Shooting with a truncated series for a quadratic-plus-quartic potential in two dimensions

(a) A particle in two dimensions has H = −∇² + V with V = r⁴/2 + r²/4 (ħ²/2m = 1). E₀ is its lowest energy. Enclose E₀ with a few terms of a Taylor series.
(b) As in (a), with V = r⁴ + r²/4.
(c) As in (a), with V = 2r⁴ + r²/4.

Bounds are rounded outwards (lower ones down, upper ones up). Gaps and percentages come from the rounded numbers as printed.

(a) The ground state has no node, so work among radial states. Here ∇²ψ = ψ″ + ψ′/r, with weight r.

Solve (H − E)Pφ = 0 by a series P = Σcₙrⁿ with c₀ = 1, and cut it off, leaving (H − E)Pφ = Rφ. If P > 0 and R ≥ 0, Barta's inequality gives E₀ ≥ E. If R ≤ 0 up to a first zero of P, then Pφ cut off there is a trial state, and E₀ ≤ E.

With E = 9/5 and φ = e^(−3r²/4), n²cₙ = (3n − 24/5)cₙ₋₂ − 2cₙ₋₄ + (1/2)cₙ₋₆. So c₂ = (6/5)/4 = 3/10 and c₄ = (54/25 − 2)/16 = 1/100. Stopping there,
  P = r⁴/100 + 3r²/10 + 1 > 0
  R = r⁸/200 + 13r⁶/100 + 4r⁴/125 ≥ 0
so E₀ ≥ 9/5 = 1.8.

With E = 11/5 and φ = e^(−3r²/4), n²cₙ = (3n − 26/5)cₙ₋₂ − 2cₙ₋₄ + (1/2)cₙ₋₆. So c₂ = (4/5)/4 = 1/5 and c₄ = (34/25 − 2)/16 = −1/25. Stopping there,
  P(4) = 1 + 16/5 − 256/25 < 0
  −R = r⁸/50 − 9r⁶/50 + 103r⁴/250 = (1/50)r⁴(r² − 9/2)² + 7r⁴/1000 ≥ 0 up to r = 4
so E₀ ≤ 11/5 = 2.2.

So 1.80 ≤ E₀ ≤ 2.20, a gap of 19% of the zero-point energy. Numerically (uncertified) E₀ ≈ 2.060. On the same scale the lower bound misses it by 13%, and the upper by 6.8%.

(b) With E = 7/3 and φ = e^(−r²/2), n²cₙ = (2n − 13/3)cₙ₋₂ − (3/4)cₙ₋₄ + cₙ₋₆. So c₂ = (−1/3)/4 = −1/12, c₄ = (−11/36 − 3/4)/16 = −19/288 and c₆ = (−437/864 + 1/16 + 1)/36 = 481/31104. Stopping there,
  P = 481r⁶/31104 − 19r⁴/288 − r²/12 + 1 = (r² − 4)²(481r²/31104 + 449/7776) + 85r²/648 + 37/486 > 0
  R = 481r¹⁰/31104 − 3217r⁸/41472 + 3419r⁶/23328 = (481/31104)r⁶(r² − 3)² + 631r⁸/41472 + 689r⁶/93312 ≥ 0
so E₀ ≥ 7/3 > 2.333.

With E = 13/5 and φ = e^(−3r²/4), n²cₙ = (3n − 28/5)cₙ₋₂ − 2cₙ₋₄ + cₙ₋₆. So c₂ = (2/5)/4 = 1/10 and c₄ = (16/25 − 2)/16 = −17/200. Stopping there,
  P(3) = 1 + 9/10 − 1377/200 < 0
  −R = 17r⁸/200 − 27r⁶/100 + 127r⁴/500 = (17/200)r⁴(r² − 27/17)² + 673r⁴/17000 ≥ 0 up to r = 3
so E₀ ≤ 13/5 = 2.6.

So 2.333 ≤ E₀ ≤ 2.600, a gap of 11% of the zero-point energy. Numerically (uncertified) E₀ ≈ 2.5047. On the same scale the lower bound misses it by 6.9%, and the upper by 3.8%.

(c) With E = 8/3 and φ = e^(−5r²/4), n²cₙ = (5n − 23/3)cₙ₋₂ − 6cₙ₋₄ + 2cₙ₋₆. So c₂ = (7/3)/4 = 7/12 and c₄ = (259/36 − 6)/16 = 43/576. Stopping there,
  P = 43r⁴/576 + 7r²/12 + 1 > 0
  R = 43r⁸/288 + 23r⁶/32 + 289r⁴/1728 ≥ 0
so E₀ ≥ 8/3 > 2.666.

With E = 3 and φ = e^(−r²), n²cₙ = (4n − 7)cₙ₋₂ − (15/4)cₙ₋₄ + 2cₙ₋₆. So c₂ = 1/4, c₄ = (9/4 − 15/4)/16 = −3/32, c₆ = (−51/32 − 15/16 + 2)/36 = −17/1152 and c₈ = (−425/1152 + 45/128 + 1/2)/64 = 139/18432. Stopping there,
  P = 139r⁸/18432 − 17r⁶/1152 − 3r⁴/32 + r²/4 + 1 = (r² − 4)²(139r⁴/18432 + 35r²/768 + 1/16) + 101r⁴/1152 + r²/48 > 0
  R = 139r¹²/9216 − 4261r¹⁰/73728 + 239r⁸/2048 = (139/9216)r⁸(r² − 5/2)² + 433r¹⁰/24576 + 827r⁸/36864 ≥ 0
so E₀ ≥ 3.

With E = 16/5 and φ = e^(−r²), n²cₙ = (4n − 36/5)cₙ₋₂ − (15/4)cₙ₋₄ + 2cₙ₋₆. So c₂ = (4/5)/4 = 1/5 and c₄ = (44/25 − 15/4)/16 = −199/1600. Stopping there,
  P(3) = 1 + 9/5 − 16119/1600 < 0
  −R = 199r⁸/800 − 1109r⁶/1280 + 1679r⁴/2000 = (199/800)r⁴(r² − 7/4)² + 27r⁶/6400 + 4973r⁴/64000 ≥ 0 up to r = 3
so E₀ ≤ 16/5 = 3.2.

So 3.000 ≤ E₀ ≤ 3.200, a gap of 6.5% of the zero-point energy. Numerically (uncertified) E₀ ≈ 3.0821. On the same scale the lower bounds 2.666 and 3.000 miss it by 14% and 2.7%, and the upper by 3.8%.